Lowest level of a polyomino of 19 squares with repulsive and attractive walls

· A B C D ·
· E F G H I
· J K L M N
O P Q R S ·

In the union of these 19 unit squares, a particle has the energy ∫|∇ψ|² + ∮αψ², so that ∂ψ/∂n + αψ = 0 on the boundary. Here α = −2 along the left of O and the top of I; and α = 5 on every other wall. Bound the lowest eigenvalue λ, in the continuum, and decide its sign. Then bound the probabilities of some well-occupied squares.

Bounds, including those on probabilities, are rounded outwards (lower ones down, upper ones up). Gaps and the probabilities' ranges come from the printed numbers.

A constant ψ gives λ ≤ (5×18 − 2×2)/19 = 86/19. Along a straight run of squares, the energy per unit probability is at least the lowest level of an interval with the same length and end coefficients.

direction | runs | length | α at the ends | level ≥
along x | ABCD | 4 | 5, 5 | 0.510
along x | EFGHI, JKLMN | 5 | 5, 5 | 0.338
along x | OPQRS | 5 | −2, 5 | −4.000
along y | AEJP, BFKQ, CGLR, DHMS | 4 | 5, 5 | 0.510
along y | IN | 2 | −2, 5 | −3.998
along y | O | 1 | 5, 5 | 5.218

No square's two runs are cheaper than I's, so slicing gives λ ≥ −3.66.

From above, try a piecewise bilinear ψ with these corner values:

 ·  0  2  3  3  0  ·
 ·  2 11 15 14  8  5
 ·  3 14 20 18 11  1
−1  2 11 15 13  4  0
 0  1  2  3  2  0  ·

Summed over A to S, ∫|∇ψ|² = (412 + 708 + 796 + 672 + 628 + 250 + 136 + 328 + 304 + 628 + 250 + 174 + 604 + 426 + 28 + 364 + 708 + 808 + 568)/6 = 4396/3 and ∫ψ² = (700 + 2514 + 3154 + 1740 + 2338 + 8224 + 10168 + 6016 + 1546 + 2338 + 8224 + 9888 + 5062 + 780 + 22 + 742 + 2514 + 2854 + 1084)/36 = 17477/9. The integral of ψ² is 130/3 where α = −2 and 94 where α = 5. So λ ≤ 16638/17477 ≤ 0.9520.

Hersch's method gives each shared edge its own number p, and adds p∫ψ² over that edge to the energy on one side and −p∫ψ² on the other, which changes nothing in total. Each square then separates into intervals with these Robin coefficients at their ends (α at walls), and λ is at least the lowest square's level. The table gives each interval's two coefficients and its ground state, with rounded constants and coordinates measured within the square, and adds up the exact levels, each rounded down.

square | x ends: ground state | y ends: ground state | level ≥
A | (5, −1.2): sinh(1.00x + 0.20) | (−0.5, 5): sin(0.880(1−y) + 0.17) | −1.005 + 0.774 = −0.231
B | (1.2, −1): sinh(0.970x + 1.1) | (−0.6, 5): sin(0.745(1−y) + 0.15) | −0.941 + 0.554 = −0.387
C | (1, −1.2): cosh(1.22x + 1.2) | (−0.3, 5): sin(1.09(1−y) + 0.21) | −1.491 + 1.182 = −0.309
D | (1.2, 5): sin(1.81(1−x) + 0.35) | (−1.9, 5): sinh(1.86(1−y) + 0.39) | 3.273 − 3.453 = −0.180
E | (5, −1.1): sinh(0.845x + 0.17) | (0.1, 0.5): cos(0.734y − 0.14) | −0.714 + 0.538 = −0.176
F | (1.1, −1): sinh(0.985x + 1.4) | (0.1, 0.6): cos(0.782y − 0.13) | −0.970 + 0.611 = −0.359
G | (1, −0.9): sinh(0.881x + 1.4) | (0.1, 0.3): cos(0.615y − 0.16) | −0.776 + 0.378 = −0.398
H | (0.9, −1.6): cosh(1.64x + 0.62) | (1.2, 1.9): cos(1.55y − 0.66) | −2.676 + 2.393 = −0.283
I | (1.6, 5): sin(1.91(1−x) + 0.36) | (1.3, −2): cosh(2.02y + 0.77) | 3.630 − 4.062 = −0.432
J | (5, −1.1): sinh(0.845x + 0.17) | (0.5, −0.1): cos(0.555y − 0.73) | −0.714 + 0.308 = −0.406
K | (1.1, −0.9): sinh(0.862x + 1.1) | (0.7, −0.1): cos(0.663y − 0.81) | −0.743 + 0.439 = −0.304
L | (0.9, −1): cosh(1.02x + 1.4) | (1, −0.1): cos(0.781y − 0.91) | −1.033 + 0.609 = −0.424
M | (1, 0.4): cos(1.09x − 0.74) | (1.6, −1.2): sinh(1.16y + 0.92) | 1.193 − 1.354 = −0.161
N | (−0.4, 5): sin(0.992(1−x) + 0.20) | (5, −1.3): sinh(1.14y + 0.23) | 0.983 − 1.310 = −0.327
O | (−2, −1.9): cosh(2.36(1−x) − 1.1) | (5, 5): sin(2.28y + 0.43) | −5.570 + 5.218 = −0.352
P | (1.9, −1.1): sinh(1.02x + 0.60) | (5, −0.5): sin(0.880y + 0.17) | −1.033 + 0.774 = −0.259
Q | (1.1, −0.9): sinh(0.862x + 1.1) | (5, −0.7): sin(0.570y + 0.11) | −0.743 + 0.324 = −0.419
R | (0.9, −0.3): sin(0.524x + 0.53) | (5, −1): sinh(0.660y + 0.13) | 0.274 − 0.436 = −0.162
S | (0.3, 5): sin(1.48(1−x) + 0.29) | (5, −1.6): sinh(1.52y + 0.31) | 2.197 − 2.312 = −0.115

Hence λ ≥ −0.432, set by I. Subdividing tightens this. Each row below uses the optimal p on its grid for the lower bound, and Rayleigh–Ritz with piecewise biquadratic functions for the upper one. The best trial state's kinetic energy is 4.05. Graded parts grow as 1:3:5:… from both ends.

parts per side | numbers p | functions | lower | upper | gap/kinetic energy | time
1 | 28 | 97 | −0.383 | 0.490 | 22% | 10 ms
2 equal | 132 | 345 | −0.124 | 0.320 | 11% | 20 ms
4 graded | 568 | 1297 | 0.102 | 0.226 | 3.1% | 70 ms
8 graded | 2352 | 5025 | 0.175 | 0.208 | 0.81% | 0.3 s
16 graded | 9568 | 19777 | 0.1962 | 0.2047 | 0.21% | 1.2 s

The attraction is too weak to pull λ below zero, which row 3 above is the first to prove.

Add a potential ±v where the ground state has probability P. As a trial state it gives λ(±v) ≤ λ ± vP, so with λ ≤ 0.2047, Hersch's lower bounds on λ(+v) and λ(−v) confine P.

place | v | λ(+v) ≥ | λ(−v) ≥ | proved range of P | best trial state
I | 0.5 | 0.4862 | −0.1613 | 56.3% to 73.2% | 65.5%
H | 1 | 0.3341 | 0.0192 | 12.9% to 18.6% | 15.6%
M | 2 | 0.2553 | 0.0666 | 2.5% to 7.0% | 4.3%
N | 2 | 0.2448 | 0.1088 | 2.0% to 4.8% | 3.3%